Choosing N-representability conditions beyond P, Q and G: one C=C bond and one C–H σ bond of 2-azabutadiene with its C1–H6 bond stretched to 1.50 Å

2-azabutadiene (C₃H₅N, SMILES C=CN=C, with its heavy atoms numbered from the left), with its C1–H6 bond stretched from 1.08 to 1.50 Å. Bond lengths in Å: C1–C2 1.33. We keep 6 electrons in 6 atom-centred combinations of RHF/cc-pVDZ orbitals, and freeze the other 24. They are 1 = sp(C1→C2), 2 = sp(C2→C1), 3 = sp(C1→H6), 4 = s(H6), 5 = p(C1), 6 = p(C2).

H = Σ h_pq E_pq + ½ Σ (pq|rs)(E_pq E_rs − δ_qr E_ps), where E_pq = a_p†a_q + b_p†b_q, and a and b annihilate up and down electrons. Our bounds are for this finite model, defined by these rounded integrals, with h_pq = h_qp, (pq|rs) = (qp|rs) = (rs|pq) and all others zero. Repulsion integrals under 3 were replaced by their mean field. All energies are in millihartree.
h11 = −2813, h22 = −2573, h33 = −2664, h44 = −1888, h55 = −2485, h66 = −2160, h12 = −669, h13 = −114, h14 = −40, h15 = −7, h23 = 3, h24 = −24, h25 = 2, h26 = 5, h34 = −175, h35 = −1, h36 = 1, h46 = −2, h56 = −132
(11|11) = 837, (11|22) = 559, (11|33) = 615, (11|44) = 304, (11|55) = 608, (11|66) = 411, (22|22) = 852, (22|33) = 393, (22|44) = 235, (22|55) = 408, (22|66) = 628, (33|33) = 730, (33|44) = 404, (33|55) = 562, (33|66) = 311, (44|44) = 713, (44|55) = 306, (44|66) = 206, (55|55) = 582, (55|66) = 335, (66|66) = 609
(12|12) = 16, (13|13) = 58, (14|14) = 3, (15|15) = 76, (16|16) = 4, (23|23) = 10, (25|25) = 4, (26|26) = 78, (34|34) = 11, (35|35) = 51, (56|56) = 7
(11|12) = 28, (11|14) = 15, (11|23) = −3, (11|24) = −4, (11|34) = −28, (11|56) = −3, (22|12) = 24, (22|14) = 11, (22|23) = −43, (22|24) = −9, (22|34) = −12, (22|56) = −5, (33|12) = −4, (33|13) = 25, (33|14) = 4, (33|23) = 27, (33|34) = −10, (33|56) = −15, (44|13) = 18, (44|14) = −12, (44|23) = 16, (44|56) = −3, (55|12) = 5, (55|13) = 3, (55|14) = 9, (55|23) = 11, (55|34) = −16, (55|56) = −9, (66|13) = 5, (66|14) = 8, (66|23) = −29, (66|24) = −6, (66|34) = −7, (66|56) = −12
(12|23) = −4, (12|56) = 7, (13|14) = −8, (13|34) = 4, (15|16) = 8, (15|25) = 6, (15|26) = 25, (15|35) = 28, (15|36) = −4, (16|25) = 3, (16|26) = 6, (25|26) = 8, (25|35) = 4, (26|35) = 6, (26|36) = −5, (35|36) = −5

How cheaply can we bound the energy E of the lowest singlet to within 0.2? The variational 2-RDM (two-electron reduced density matrix) lower bound, or bootstrap, is a semidefinite program. Its unknowns are the one- and two-body moments (expectation values), and it minimizes ⟨H⟩ under conditions that the true state meets. The moments that it finds, the minimizer, need not be those of any state. They can be taken real, and averaged over spin rotations. We start with the sum rules ⟨N⟩ = 6, ⟨E_pq N⟩ = 6⟨E_pq⟩ and ⟨S²⟩ = 0, and with ⟨O†O⟩ ≥ 0 for every O that removes two electrons (the P condition), adds two (Q) or moves one (G). At each step we try further conditions, going on to larger ones, up to a limit, if none gains much. We shortlist them by their results, and from that list keep the cheapest that meets the target, or else the cheapest that gains at least three quarters as much as the best.

For orbital 1, say, α1 = a1†a1, β1 = b1†b1, α1′ = 1 − α1, n1 = E11, q1 = n1 − 1, S1 is its spin, and s1 projects on single occupation. A configuration lists the number of electrons in each orbital. The upper bound comes from a trial state, here the lowest singlet eigenvector, at −10175.372. Its main configurations, with their weights rounded down, are 111111 23.8%, 201111 9.5%, 021111 9.4%, 111120 6.9%, 112011 6.7%, 110211 5.5%. Numbers are computed in floating point unless they are called proved. Proved bounds are rounded outwards. Unproved energies and gains can be off by 1 in their last digit, as we round them so that they add up. Working uses the printed numbers, an expectation value given without working uses the unrounded moments, and a 0 may be a small number rounded.

Step 1. P, Q and G give −10180.531, which leaves a gap of 5.159. We show a few of the moments, rounded, in units of 10⁻⁴. We mostly pick ones that differ a lot from the trial state's, or that a test below depends on.
moment | meaning | trial state | minimizer
S3·S4 | spin correlation of sp(C1→H6) and s(H6) | −4885 | −4941
S3·S5 | spin correlation of sp(C1→H6) and p(C1) | 258 | 389
S3·S6 | spin correlation of sp(C1→H6) and p(C2) | −281 | −407
S4·S5 | spin correlation of s(H6) and p(C1) | −280 | −404
S4·S6 | spin correlation of s(H6) and p(C2) | 257 | 383
E31 | an electron from sp(C1→C2) to sp(C1→H6) | 288 | 291
E31² | a pair from sp(C1→C2) to sp(C1→H6) | −46 | −118
Against the trial state, the minimizer changes the terms of H that move no electrons by −8.53. Among the others, it saves most on moving an electron from sp(C1→C2) to sp(C1→H6) (−0.65), then a pair from sp(C1→C2) to sp(C1→H6) (−0.42), then two electrons from sp(C1→C2) and sp(C1→H6) to p(C1) (−0.34).

Erdahl's T1 condition is ⟨O†O + OO†⟩ ≥ 0 for any sum O of products of three annihilators. The three-body terms cancel. T2 is like T1, but for products of a creator followed by two annihilators. The negative eigenvalues of the whole T1 matrix, over spin orbitals, add up to −1269 in those units, with most weight on products of the orbitals 346 (9%), 345 (8%), 456 (6%) and 356 (5%). Those of T2 add up to −5661, led by 5†34 (4%), 6†34 (3%), 3†34 (3%) and 4†34 (3%).

To find the numbered tests, we scan thousands of simple inequalities at the minimizer, and pick a few that it breaks, favouring short ones with a large estimated gain. For contrast, we sometimes add one that it meets.

(1) An odd number of electrons in sp(C1→H6), s(H6) and p(C2) leaves a net spin. With Y = q3 + q4 − q6 and T = S3 + S4 + S6, Y + 2Tz is odd, so its square is at least 1, and averaging over rotations gives 3Y² + 4T² ≥ 3.
⟨Y²⟩ = ⟨3 − s3 − s4 − s6 + 2 q3q4 − 2 q3q6 − 2 q4q6⟩ = 30000 − 6596 − 6612 − 6586 + 2(−3390) − 2(240) − 2(−227) = 3400
⟨T²⟩ = ⟨¾ s3 + ¾ s4 + ¾ s6 + 2 S3·S4 + 2 S3·S6 + 2 S4·S6⟩ = ¾(6596) + ¾(6612) + ¾(6586) + 2(−4941) + 2(−407) + 2(383) = 4915.5
⟨3Y² + 4T² − 3⟩ = 3(3400) + 4(4915.5) − 30000 = −138, which is impossible. The trial state gives 100.

(2) This tests the amplitude for moving two electrons from s(H6) and p(C1) to sp(C1→H6) and p(C2) with the T2 operators u = b3†a3a4, v = b5†a3a6 and w = b6†a4a6, writing (u,v) for ⟨u†v + vu†⟩.
(u,u) = ⟨α3β3′α4 + α3′β3α4′⟩ = ⟨½ s3 + ⅔ S3·S4⟩ = ½(6596) + ⅔(−4941) = 4
(v,v) = ⟨α3β5′α6 + α3′β5α6′⟩ = ⟨¼ − ¼ q3q5 + ¼ q3q6 − ¼ q5q6 + ⅓ S3·S5 + ⅓ S3·S6 + ⅓ S5·S6⟩ = 2500 − ¼(−237) + ¼(240) − ¼(−3408) + ⅓(389) + ⅓(−407) + ⅓(−4895) ≈ 1834
(w,w) = ⟨α4α6β6′ + α4′α6′β6⟩ = ⟨½ s6 + ⅔ S4·S6⟩ = ½(6586) + ⅔(383) ≈ 3548
(u,v) = ⟨−a6†b3†b5a4⟩ = ⟨−⅙ E34E65 − ⅓ E64E35⟩ = −⅙(9423) − ⅓(−4288) ≈ −141
(u,w) = ⟨a3†b6†b3a6⟩ = ⟨−⅔ S3·S6⟩ = −⅔(−407) ≈ 271
(v,w) = ⟨−a3†b6†b5a4⟩ = ⟨−⅓ E34E65 − ⅙ E64E35⟩ = −⅓(9423) − ⅙(−4288) ≈ −2426
For O = 5u − v − w, (O,O) = 25(4) + 1834 + 3548 − 10(−141) − 10(271) + 2(−2426) = −670, which is impossible. The trial state gives 94.

(3) The spin of s(H6) can couple to sp(C1→H6) only while that holds one electron, and S3·S4 is −¾ in a singlet and ¼ in a triplet. So S3·S4 ≥ −¾ s3.
⟨¾ s3 + S3·S4⟩ = ¾(6596) + (−4941) = 6, so it holds. The trial state gives 26.4.

Three sets in braces give the orbitals for each of O's three factors. Doublet or quartet limits O to that spin. We can ask that a few orbitals have a positive reduced density matrix, with only the electron numbers and spins that the other orbitals can complete. Its higher moments are new unknowns, shared with any other condition on those orbitals.
A condition's cost is its number of Lagrange multipliers: one for an equation or inequality, and r(r + 1)/2 for each spin block with r rows, which makes 2034 for P, Q and G. Its least eigenvalue is that of its matrix at the current minimizer, in the moments' units, with a row for each distinct product of operators. Its gain is the rise in the bound when we add it and solve again. A density matrix has a row for each allowed state. Higher moments are chosen to make the least eigenvalue as large as possible, even where kept conditions share them.
To search for good orbitals for a type of condition, we estimate the gains of many choices, solve with up to three of the most promising, and list the best. Other candidates may just take the orbitals of a numbered test. In all we solve with 13 conditions, and list 8.
condition | cost | least eigenvalue | gain
(2) alone | 1 | – | 1.014
doublet T2 on {5,6}†{3,4}{3,4} | 36 | −42 | 0.708
T2 on {5,6}†{3,4}{3,4} | 39 | −42 | 0.768
(1) for every choice of orbitals | 60 | – | 0.141
density matrix of {3,4,6} | 105 | −3.1 | 1.305
T1 on {3,6}{5,6}{3,4,5} | 130 | −40 | 1.166
T2 on {3,5,6}†{3,4}{4,6} | 276 | −44 | 1.247
density matrices of {2,3,4}, {3,4,5} and {3,4,6} | 315 | −3.3 | 1.687
We keep the density matrix of {3,4,6}, and the gap falls to 3.854.

Step 2.
moment | meaning | trial state | minimizer
S1·S2 | spin correlation of sp(C1→C2) and sp(C2→C1) | −4089 | −4127
S1·S3 | spin correlation of sp(C1→C2) and sp(C1→H6) | 78 | 172
S2·S4 | spin correlation of sp(C2→C1) and s(H6) | 72 | 162
E31 | an electron from sp(C1→C2) to sp(C1→H6) | 288 | 315
E41E32 | electrons from sp(C1→C2) to s(H6) and from sp(C2→C1) to sp(C1→H6) | 83 | 235

The negative eigenvalues of T1 add up to −1027, led by 346 (7%), 345 (6%), 123 (5%) and 134 (5%). Those of T2 add up to −4327, led by 5†34 (3%), 4†34 (2%), 6†34 (2%) and 3†34 (2%).

(4) This tests the amplitude for moving two electrons from sp(C1→C2) and sp(C2→C1) to sp(C1→H6) and s(H6) with the T2 operators u = b5†a1a2, v = b5†a3a4 and w = b2†a2a6.
(u,u) = ⟨α1α2β5′ + α1′α2′β5⟩ = ⟨¼ + ¼ q1q2 − ¼ q1q5 − ¼ q2q5 + ⅓ S1·S2 + ⅓ S1·S5 + ⅓ S2·S5⟩ = 2
(v,v) = ⟨α3α4β5′ + α3′α4′β5⟩ = ⟨¼ + ¼ q3q4 − ¼ q3q5 − ¼ q4q5 + ⅓ S3·S4 + ⅓ S3·S5 + ⅓ S4·S5⟩ = 3
(w,w) = ⟨α2β2′α6 + α2′β2α6′⟩ = ⟨½ s2 + ⅔ S2·S6⟩ = 2908
(u,v) = ⟨a3†a4†a2a1⟩ = ⟨⅙ E31E42 − ⅙ E41E32⟩ = −10
(u,w) = ⟨a6†b5†b2a1⟩ = ⟨⅙ E51E62 + ⅓ E61E52⟩ = 110
(v,w) = 0
For O = 20u + 15v − w, (O,O) = 400(2) + 225(3) + 2908 + 600(−10) − 40(110) − 30(0) = −6017, which is impossible. The trial state gives 3428. Mixing in 6017/9445 ≈ 64% of the trial state would repair it, so alone it can close at most that much of the gap.

We solve with 15 conditions, and list 7.
condition | cost | least eigenvalue | gain
(4) alone | 1 | – | 0.132
(4) with any coefficients | 6 | −9.4 | 0.143
T2 on {6}†{1,4}{2,3} | 46 | −8.1 | 0.134
density matrix of {1,3,4} | 105 | −1.7 | 0.484
T1 on {2,4}{1,3,4}{1,3,4} | 130 | −24 | 0.669
density matrices of {2,3,4}, {3,4,5} and {3,4,6} | 315 | −0.87 | 0.382
doublet T2 on {1,2,4}†{2,3,4}{2,3,4} | 378 | −23 | 0.462
We keep T1 on {2,4}{1,3,4}{1,3,4}, and the gap falls to 3.185.

Step 3.
moment | meaning | trial state | minimizer
S1·S3 | spin correlation of sp(C1→C2) and sp(C1→H6) | 78 | 132
S2·S4 | spin correlation of sp(C2→C1) and s(H6) | 72 | 123
S3·S6 | spin correlation of sp(C1→H6) and p(C2) | −281 | −319
E31 | an electron from sp(C1→C2) to sp(C1→H6) | 288 | 301
E53E64 | electrons from sp(C1→H6) to p(C1) and from s(H6) to p(C2) | 82 | 245

The negative eigenvalues of T1 add up to −747, led by 346 (8%), 345 (7%), 456 (6%) and 125 (6%). Those of T2 add up to −3171, led by 6†34 (3%), 5†34 (3%), 3†56 (3%) and 4†56 (3%).

(5) This tests the amplitude for moving two electrons from s(H6) and p(C1) to sp(C1→H6) and p(C2) with the T2 operators u = b6†a3a4, v = b6†a5a6, w = b4†a3a6 and x = b4†a4a5.
(u,u) = ⟨α3α4β6′ + α3′α4′β6⟩ = ⟨¼ + ¼ q3q4 − ¼ q3q6 − ¼ q4q6 + ⅓ S3·S4 + ⅓ S3·S6 + ⅓ S4·S6⟩ = 5
(v,v) = ⟨α5α6β6′ + α5′α6′β6⟩ = ⟨½ s6 + ⅔ S5·S6⟩ = 28
(w,w) = ⟨α3β4′α6 + α3′β4α6′⟩ = ⟨¼ − ¼ q3q4 + ¼ q3q6 − ¼ q4q6 + ⅓ S3·S4 + ⅓ S3·S6 + ⅓ S4·S6⟩ = 1821
(x,x) = ⟨α4β4′α5 + α4′β4α5′⟩ = ⟨½ s4 + ⅔ S4·S5⟩ = 3076
(u,v) = ⟨a5†a6†a4a3⟩ = ⟨⅙ E53E64 − ⅙ E63E54⟩ = 7
(u,w) = ⟨−a6†b6†b4a4⟩ = ⟨−½ E64²⟩ = 61
(u,x) = ⟨a5†b6†b4a3⟩ = ⟨⅓ E53E64 + ⅙ E63E54⟩ = 116
(v,w) = ⟨−a3†b6†b4a5⟩ = ⟨−⅙ E34E65 − ⅓ E64E35⟩ = −104
(v,x) = ⟨a4†b6†b4a6⟩ = ⟨−⅔ S4·S6⟩ = −192
(w,x) = ⟨a3†a6†a5a4⟩ = ⟨⅙ E34E65 − ⅙ E64E35⟩ = 2299
For O = 3u − 3v + w − x, (O,O) = 9(5) + 9(28) + 1821 + 3076 − 18(7) + 6(61) − 6(116) − 6(−104) + 6(−192) − 2(2299) = −388, which is impossible. The trial state gives 169.

Braces limit O to some orbitals.
We solve with 21 conditions, and list 11.
condition | cost | least eigenvalue | gain
(5) with any coefficients | 10 | −21 | 0.145
density matrix of {1,3,4} | 105 | −0.46 | 0.167
T2 on {5,6}†{1,4}{3,4} | 126 | −12 | 0.051
T2 on {4,6}†{3,5}{4,6} | 172 | −21 | 0.146
density matrices of {1,2,3}, {1,2,4} and {1,3,4} | 315 | −0.59 | 0.345
T1 on {3,4,5}{3,4,5}{1,4,5,6} | 379 | −33 | 0.480
doublet T2 on {3,4,5,6}†{3,4}{4,6} | 406 | −22 | 0.117
density matrices of {1,2,3}, {1,2,4}, {1,2,6} and {1,3,4} | 420 | −0.59 | 0.507
quartet T2 on {1,2,3,4,6}†{3,5,6}{4,5,6} | 465 | −33 | 0.357
T1 on {1,2,3,5,6} | 875 | −19 | 0.866
T1 on {3,4}{2,3,6}{1,2,4,5,6} | 925 | −29 | 1.227
We keep T1 on {3,4}{2,3,6}{1,2,4,5,6}, and the gap falls to 1.958.

Step 4.
moment | meaning | trial state | minimizer
S1·S5 | spin correlation of sp(C1→C2) and p(C1) | 191 | 212
S1·S6 | spin correlation of sp(C1→C2) and p(C2) | −207 | −226
S2·S6 | spin correlation of sp(C2→C1) and p(C2) | 192 | 214
E31 | an electron from sp(C1→C2) to sp(C1→H6) | 288 | 298
E31² | a pair from sp(C1→C2) to sp(C1→H6) | −46 | −93
Against the trial state, the minimizer changes the terms of H that move no electrons by −4.07. Among the others, it saves most on moving an electron from sp(C1→C2) to sp(C1→H6) (−0.46), then a pair from sp(C1→C2) to sp(C1→H6) (−0.27), then two electrons from sp(C1→C2) and sp(C1→H6) to p(C1) (−0.21).

The negative eigenvalues of T1 add up to −247, led by 125 (10%), 126 (8%), 255 (7%) and 166 (5%). Those of T2 add up to −1228, led by 6†25 (4%), 5†16 (4%), 6†12 (3%) and 5†34 (2%).

We solve with 17 conditions, and list 9.
condition | cost | least eigenvalue | gain
density matrix of {1,2,4} | 105 | −0.21 | 0.034
T2 on {3,5,6}†{1,2}{1,4} | 276 | −3.6 | 0.017
density matrices of {1,2,3}, {1,2,4}, {1,2,5} and {3,4,5} | 420 | −0.39 | 0.135
density matrix of {1,2,3,5} | 860 | −0.26 | 0.685
T1 on {1,2,3,5,6} | 875 | −12 | 0.336
doublet T2 on {1,2,5,6}†{1,5}{1,2,3} | 990 | −5.6 | 0.062
density matrices of {1,2,3,4} and {1,2,3,5} | 1720 | −0.33 | 0.958
T2 on {1,2,5,6}†{1,2,5}{1,2,5,6} | 2130 | −8.9 | 0.092
all of T1 | 2695 | −19 | 0.988
We keep the density matrices of {1,2,3,4} and {1,2,3,5}, and the gap falls to 1.000.

Step 5.
moment | meaning | trial state | minimizer
S3·S5 | spin correlation of sp(C1→H6) and p(C1) | 258 | 271
S3·S6 | spin correlation of sp(C1→H6) and p(C2) | −281 | −294
S4·S6 | spin correlation of s(H6) and p(C2) | 257 | 269
E31 | an electron from sp(C1→C2) to sp(C1→H6) | 288 | 291
E53² | a pair from sp(C1→H6) to p(C1) | −53 | −80

The negative eigenvalues of T1 add up to −122, led by 255 (10%), 556 (8%), 166 (6%) and 566 (6%). Those of T2 add up to −611, led by 6†25 (5%), 5†34 (4%), 5†16 (4%) and 6†56 (4%).

We solve with 7 conditions, and list 4.
condition | cost | least eigenvalue | gain
density matrix of {3,4,5} | 105 | −0.35 | 0.060
doublet T2 on {1,2,3,6}†{1,2,5,6}{1,2,5,6} | 2080 | −3.8 | 0.029
T2 on {3,4,5,6}†{3,4,6}{3,4,5,6} | 2130 | −5.6 | 0.019
all of T1 | 2695 | −15 | 0.343
We keep all of T1, and the gap falls to 0.657.

Step 6.
moment | meaning | trial state | minimizer
S1·S4 | spin correlation of sp(C1→C2) and s(H6) | −83 | −89
S3·S5 | spin correlation of sp(C1→H6) and p(C1) | 258 | 271
S3·S6 | spin correlation of sp(C1→H6) and p(C2) | −281 | −294
S4·S5 | spin correlation of s(H6) and p(C1) | −280 | −293
S4·S6 | spin correlation of s(H6) and p(C2) | 257 | 269

We solve with 3 conditions, and list 2.
condition | cost | least eigenvalue | gain
density matrices of {1,2,6}, {1,3,6}, {1,4,5} and {1,4,6} | 420 | 0.06 | 0.000
density matrix of {2,3,5,6} | 860 | −0.14 | 0.439
We keep the density matrix of {2,3,5,6}, and the gap falls to 0.218.

Step 7. The unit is now 10⁻⁵.
moment | meaning | trial state | minimizer
q3q5 | excess electrons in sp(C1→H6) times excess electrons in p(C1) | −2014 | −2107
q4q6 | excess electrons in s(H6) times excess electrons in p(C2) | −1947 | −2031
S4·S5 | spin correlation of s(H6) and p(C1) | −2803 | −2835
E31 | an electron from sp(C1→C2) to sp(C1→H6) | 2880 | 2916
E53² | a pair from sp(C1→H6) to p(C1) | −527 | −591
Against the trial state, the minimizer changes the terms of H that move no electrons by −0.428. Among the others, it saves most on moving an electron from sp(C1→C2) to sp(C1→H6) (−0.096), then a pair from sp(C1→H6) to p(C1) (−0.033).

The negative eigenvalues of T2 add up to −704, led by 4†34 (6%), 3†44 (5%), 4†33 (5%) and 6†56 (4%).

T2′ extends T2 by letting each of its two squares add its own single annihilators, on any of the same orbitals, to O.
We solve with 8 conditions, and list 5.
condition | cost | least eigenvalue | gain
density matrices of {1,2,6}, {1,3,6}, {1,4,5} and {1,4,6} | 420 | 0.62 | 0.000
density matrix of {1,2,3,6} | 860 | −0.04 | 0.030
T2′ on {1,2,3,4} | 2928 | 4.8 | 0.000
quartet T2 | 4095 | −14 | 0.011
T2 on {2,3,4,5,6}†{1,3,4,6}{1,2,3,4,5} | 14575 | −42 | 0.037
We keep the density matrix of {1,2,3,6}, and the gap falls to 0.188.

These seven additions cost 7295, and meet the target. Leaving out each addition in turn would lose 0.079, 0.000, 0.000, 0.172, 0.104, 0.430 and 0.030. So T1 on {3,4}{2,3,6}{1,2,4,5,6}, the costliest that the target can spare, could now be dropped, which would save 925 and leave a gap of 0.188. For comparison, P, Q and G would leave 0.970 with all of T1 at a cost of 2695, or 0.138 with all of T2′ at a cost of 30201.

For the conditions that we kept, the Lagrange multipliers write H as a constant plus terms with nonnegative expectation values (a sum-of-squares certificate, too long to print). Rounding them and the trial state, checking in exact arithmetic and rounding the result outwards proves −10175.561 ≤ E ≤ −10175.372.
Evaluating the certificate in the trial state shows where the remaining gap is, rounded so as to add up: 0.003 in P, 0.013 in Q, 0.085 in G, 0.028 in the density matrix of {3,4,6}, 0.020 in the density matrices of {1,2,3,4} and {1,2,3,5}, 0.028 in all of T1, 0.006 in the density matrix of {2,3,5,6} and 0.005 in the density matrix of {1,2,3,6}. The other conditions have under 0.001 each.